Two-electron density-matrix bounds for PdH₄²⁻, (14e, 9o)

The model geometry is planar D4h, with these bond lengths in Å: each Pd–H 1.63. H is the Coulomb Hamiltonian of 14 electrons in the 9 natural orbitals of a ¹Ag CASSCF/def2-SVP (core potential on Pd) solution, with 5 inner orbitals (1 ag, 1 b₃g, 1 b₁u, 1 b₂u, 1 b₃u) kept full. This finite model is defined by its integrals in double precision, and its lower bounds say nothing about the continuum.

Orbitals (D2h labels; main atomic weights):
1 (b₁g), 2 (b₂g): Pd 4d
3 (ag): σ(Pd–H); H 1s 76%, Pd 5s 21%
4 (b₁u): nonbonding; H2/H4 1s 89%, non-valence 11%
5 (b₂u): nonbonding; H1/H3 1s 89%, non-valence 11%
6 (ag): Pd 4d
7 (ag): σ(Pd–H); Pd 4d 63%, H 1s 37%
8 (ag): σ*(Pd–H); H 1s 61%, Pd 4d 36%
9 (ag): σ*(Pd–H); Pd 5s 57%, H 1s 18%, non-valence 21%

The determinant Φ with occupations |222222200⟩ lies at −129.0600 hartree. E is H's lowest singlet eigenvalue, in millihartree (mEh) from there, and −E will be called the correlation energy. How closely does each positivity condition bound E, and what does it forbid?

Energy bounds are rounded outwards (lower ones down, upper ones up). The gaps and percentages that follow come from the printed numbers, and are rounded down where marked ≥.

⟨H⟩ is linear in the one- and two-electron density matrices (the moments), so its minimum under conditions that every state obeys is a lower bound, here certified in interval arithmetic. The minimizing moments are called the optimum. With annihilators a, occupations n = a†a and their total N, ⟨B†B⟩ ≥ 0 for any linear combination B of monomials aa (D), a†a† (Q) or a†a (G). For aaa (T1) or a†aa (T2), the three-electron terms cancel in ⟨B†B + BB†⟩ ≥ 0. The moments are spin-invariant, and obey the sum rules ⟨X(N − 14)⟩ = ⟨XS_z⟩ = 0 for X = 1 or a†a. So the 14 electrons form 28 singlet and 63 triplet pairs, and the 4 holes 3 and 3. The 402 distinct moments fill blocks of these sizes.
operators | Ag | B₁g | B₂g | B₃g | Au | B₁u | B₂u | B₃u
D, Q, spin 0 | 19 | 5 | 5 | 2 | 2 | 5 | 5 | 2
D, Q, spin 1 | 10 | 5 | 5 | 2 | 2 | 5 | 5 | 2
G, spin 0 | 29 | 10 | 10 | 4 | 4 | 10 | 10 | 4
G, spin 1 | 29 | 10 | 10 | 4 | 4 | 10 | 10 | 4
T1, spin 1/2 | 60 | 30 | 30 | 20 | 20 | 30 | 30 | 20
T1, spin 3/2 | 10 | 11 | 11 | 10 | 10 | 11 | 11 | 10
T2, spin 1/2 | 185 | 91 | 91 | 60 | 60 | 91 | 91 | 60
T2, spin 3/2 | 70 | 41 | 41 | 30 | 30 | 41 | 41 | 30

H couples Φ by V = 131 mEh to a function with occupations |222221111⟩ that lies Δ = 1045 above it, so those two alone reach about Δ/2 − √(V² + Δ²/4) = −16. Full CI (118 ¹Ag functions) gives a state Ψ with the leading weights |222222200⟩ 0.963, |222221111⟩ 0.011, |222222020⟩ 0.011, |222220202⟩ 0.0037, |222202220⟩ 0.0023, |222022220⟩ 0.0023 and occupations 1.999, 1.999, 1.998, 1.991, 1.991, 1.979, 1.966, 0.050, 0.026. Ψ proves E ≤ −42.5322 and is numerically exact, so a lower bound's gap to that is its own slack. Among cheaper upper bounds, CISD (40 functions) gives −41.12 and CISDT (80 functions) gives −42.05.

In the ladder, Pauli caps each spin orbital at one electron. An eigenvalue is the least value of a condition's mean square over B with coefficients of norm 1, and the last column has those below −10⁻⁵ of the next two conditions, at each optimum.
conditions | E ≥ | gap | gap over −E | seconds | eigenvalues
D | −7050 | 7007.4678 | 16476% | 0.08 | Q −3.7, G −22
D+Pauli | −6230 | 6187.4678 | 14548% | 0.07 | Q −1.0, G −11
DQ | −122.7 | 80.1678 | 188% | 0.1 | G −0.32, T1 −0.14
DG | −62.7 | 20.1678 | 47% | 0.1 | Q −0.078, T1 −0.056
DQG | −43.914 | 1.3818 | 3.2% | 0.3 | T1 −0.0014, T2 −0.0026
DQG+T1 | −43.678 | 1.1458 | 2.7% | 0.6 | T2 −0.0019
DQG+T2 | −42.6237 | 0.0915 | 0.22% | 2.9 | –
DQG+T1+T2 | −42.6237 | 0.0915 | 0.22% | 3.0 | –

D alone lets orbital 6 [Pd 4d] hold 3.97 electrons, and Pauli closes 12% of the D gap.

The D+Pauli optimum violates Q, for example on orbitals 1 [Pd 4d] and 7 [σ(Pd–H)]. For B = a†₁↑a†₇↓, B†B = (1−n₁↑)(1−n₇↓) = 1 − n₁↑ − n₇↓ + n₁↑n₇↓ has the rounded mean 0.000 in Ψ, but −0.898 in that optimum. In all, Q closes 99% of the D+Pauli gap. Imposing this inequality alone gives E ≥ −6197, or 0.5% of the gain from Q. All of Q on these 2 orbitals gives E ≥ −6156, or 1.2% of that gain.

The DQ optimum violates G, for example on orbitals 6 [Pd 4d], 7 [σ(Pd–H)] and 8, 9 [σ*(Pd–H)]. Take B₁ = a†₉↑a₆↑, B₂ = a†₇↑a₈↑ and B₃ = a†₇↓a₈↓.
rounded mean of | Ψ | DQ
B₁†B₁ = n₆↑(1−n₉↑) = n₆↑ − n₆↑n₉↑ | 0.986 | 0.935
B₂†B₂ = (1−n₇↑)n₈↑ = n₈↑ − n₇↑n₈↑ | 0.017 | 0.057
B₃†B₃ = (1−n₇↓)n₈↓ = n₈↓ − n₇↓n₈↓ | 0.017 | 0.057
B₁†B₂ = a†₆↑a₉↑a†₇↑a₈↑ = −a†₆↑a†₇↑a₉↑a₈↑ | −0.046 | −0.230
B₁†B₃ = a†₆↑a₉↑a†₇↓a₈↓ = −a†₆↑a†₇↓a₉↑a₈↓ | −0.058 | −0.232
B₂†B₃ = a†₈↑a₇↑a†₇↓a₈↓ = −a†₇↓a†₈↑a₈↓a₇↑ | 0.005 | 0.001
For B = B₁ + 2B₂ + 2B₃, the last column gives ⟨B†B⟩ = 0.935 + 4×0.057 + 4×0.057 − 4×0.230 − 4×0.232 + 8×0.001 = −0.449, against 0.746 in Ψ. In all, G closes 98% of the DQ gap. Imposing this 3×3 block alone gives E ≥ −108.9, or 18% of the gain from G. All of G on these 4 orbitals gives E ≥ −48.39, or 94% of that gain.

The DG optimum violates Q, for example on orbitals 7 [σ(Pd–H)] and 8 [σ*(Pd–H)]. For B = a†₇↑a†₈↑, B†B = (1−n₇↑)(1−n₈↑) = 1 − n₇↑ − n₈↑ + n₇↑n₈↑ has the rounded mean 0.000 in Ψ, but −0.011 in that optimum. In all, Q closes 93% of the DG gap. Imposing this inequality alone gives E ≥ −61.19, or 8.0% of the gain from Q. All of Q on these 2 orbitals gives E ≥ −60.90, or 9.6% of that gain.

The DQG optimum violates T1, for example on orbitals 4, 5 [nonbonding], 6 [Pd 4d] and 8, 9 [σ*(Pd–H)]. Take B₁ = a₆↑a₄↓a₄↑, B₂ = a₆↑a₅↓a₅↑, B₃ = a₉↑a₈↑a₆↓ and B₄ = a₉↑a₈↓a₆↑, with {B₁†, B₃} = {B₂†, B₃} = 0 (braces are anticommutators).
rounded mean of | Ψ | DQG
{B₁†, B₁} = n₄↑n₄↓n₆↑ + (1−n₄↑)(1−n₄↓)(1−n₆↑) = 1 − n₄↑ − n₄↓ − n₆↑ + n₄↑n₄↓ + n₄↑n₆↑ + n₄↓n₆↑ | 0.98523 | 0.98516
{B₂†, B₂} = n₅↑n₅↓n₆↑ + (1−n₅↑)(1−n₅↓)(1−n₆↑) | 0.98523 | 0.98516
{B₃†, B₃} = n₆↓n₈↑n₉↑ + (1−n₆↓)(1−n₈↑)(1−n₉↑) | 0.00462 | 0.00488
{B₄†, B₄} = n₆↑n₈↓n₉↑ + (1−n₆↑)(1−n₈↓)(1−n₉↑) | 0.00219 | 0.00192
{B₁†, B₂} = [n₆↑ + (1−n₆↑)]a†₄↑a†₄↓a₅↓a₅↑ = a†₄↑a†₄↓a₅↓a₅↑ | 0.00116 | 0.00102
{B₁†, B₄} = [n₆↑ + (1−n₆↑)]a†₄↑a†₄↓a₉↑a₈↓ = a†₄↑a†₄↓a₉↑a₈↓ | −0.02774 | −0.02903
{B₂†, B₄} = [n₆↑ + (1−n₆↑)]a†₅↑a†₅↓a₉↑a₈↓ = a†₅↑a†₅↓a₉↑a₈↓ | 0.02774 | 0.02903
{B₃†, B₄} = [n₉↑ + (1−n₉↑)]a†₆↓a†₈↑a₈↓a₆↑ = a†₆↓a†₈↑a₈↓a₆↑ | 0.00105 | 0.00147
For B = B₁ − B₂ − 8B₃ + 28B₄, the last column gives ⟨B†B + BB†⟩ = 0.98516 + 0.98516 + 64×0.00488 + 784×0.00192 − 2×0.00102 − 56×0.02903 − 56×0.02903 − 448×0.00147 = −0.12404, against 0.40350 in Ψ. In all, T1 closes 17% of the DQG gap. Imposing this 4×4 block alone gains next to nothing. All of T1 on these 5 orbitals gives E ≥ −43.910, or 1.7% of the gain from T1.

The DQG optimum violates T2, for example on orbitals 6 [Pd 4d], 7 [σ(Pd–H)] and 8, 9 [σ*(Pd–H)]. Take B₁ = a†₆↓a₉↑a₇↓ and B₂ = a†₆↓a₈↓a₆↑.
rounded mean of | Ψ | DQG
{B₁†, B₁} = (1−n₆↓)n₇↓n₉↑ + n₆↓(1−n₇↓)(1−n₉↑) = n₆↓ − n₆↓n₇↓ − n₆↓n₉↑ + n₇↓n₉↑ | 0.0150 | 0.0180
{B₂†, B₂} = n₆↑(1−n₆↓)n₈↓ + (1−n₆↑)n₆↓(1−n₈↓) | 0.0048 | 0.0036
{B₁†, B₂} = [(1−n₆↓) + n₆↓]a†₇↓a†₉↑a₈↓a₆↑ = a†₇↓a†₉↑a₈↓a₆↑ | −0.0077 | −0.0086
In the last column the cross term's size exceeds the Cauchy–Schwarz limit √(0.0180×0.0036) = 0.0080. For B = B₁ + 2B₂, ⟨B†B + BB†⟩ = 0.0180 + 4×0.0036 − 4×0.0086 = −0.0020, against 0.0034 in Ψ. In all, T2 closes 93% of the DQG gap. Imposing this 2×2 block alone gives E ≥ −43.905, or 0.7% of the gain from T2. All of T2 on these 4 orbitals gives E ≥ −43.622, or 23% of that gain.

The DQG+T1 optimum violates T2, for example on orbitals 6 [Pd 4d] and 8, 9 [σ*(Pd–H)]. Take B₁ = a†₈↓a₉↑a₈↑ and B₂ = a†₆↓a₉↑a₆↑.
rounded mean of | Ψ | DQG+T1
{B₁†, B₁} = n₈↑(1−n₈↓)n₉↑ + (1−n₈↑)n₈↓(1−n₉↑) = n₈↓ − n₈↑n₈↓ + n₈↑n₉↑ − n₈↓n₉↑ | 0.0046 | 0.0040
{B₂†, B₂} = n₆↑(1−n₆↓)n₉↑ + (1−n₆↑)n₆↓(1−n₉↑) | 0.0003 | 0.0001
{B₁†, B₂} = [n₉↑ + (1−n₉↑)]a†₆↓a†₈↑a₈↓a₆↑ = a†₆↓a†₈↑a₈↓a₆↑ | 0.0011 | 0.0016
In the last column the cross term's size exceeds the Cauchy–Schwarz limit √(0.0040×0.0001) = 0.0006. For B = B₁ − 2B₂, ⟨B†B + BB†⟩ = 0.0040 + 4×0.0001 − 4×0.0016 = −0.0020, against 0.0014 in Ψ. In all, T2 closes 92% of the DQG+T1 gap. Imposing this 2×2 block alone gives E ≥ −43.631, or 4.5% of the gain from T2. All of T2 on these 3 orbitals gives E ≥ −43.618, or 5.7% of that gain.

The optima's moments, here and above, are uncertified. In this selection, n with no arrow counts both spins, and S is an orbital's spin.
rounded mean of | Ψ | DQG+T1+T2 | DQG+T1 | DQG | DQ
n₁, n₂ | 1.999 | 1.999 | 1.999 | 1.999 | 1.999
n₃ | 1.998 | 1.998 | 1.998 | 1.998 | 1.999
n₄, n₅ | 1.991 | 1.991 | 1.991 | 1.991 | 1.990
n₆ | 1.979 | 1.979 | 1.977 | 1.977 | 1.872
n₇ | 1.966 | 1.966 | 1.964 | 1.964 | 1.885
n₈ | 0.050 | 0.050 | 0.052 | 0.053 | 0.136
n₉ | 0.026 | 0.026 | 0.029 | 0.029 | 0.130
a†₈↑a†₈↓a₇↓a₇↑ | −0.102 | −0.102 | −0.108 | −0.109 | −0.228
a†₉↑a†₉↓a₆↓a₆↑ | −0.061 | −0.062 | −0.068 | −0.072 | −0.220
a†₈↑a†₈↓a₄↓a₄↑ | −0.048 | −0.048 | −0.048 | −0.049 | −0.061
S₆·S₉ | −0.008 | −0.008 | −0.008 | −0.008 | −0.016
S₇·S₈ | −0.008 | −0.008 | −0.008 | −0.007 | −0.001

So −42.6237 ≤ E ≤ −42.5322. CISD provably holds at least 41.12/43.914 ≥ 93.6% of the correlation energy by DQG, and 41.12/42.6237 ≥ 96.4% by DQG+T1+T2.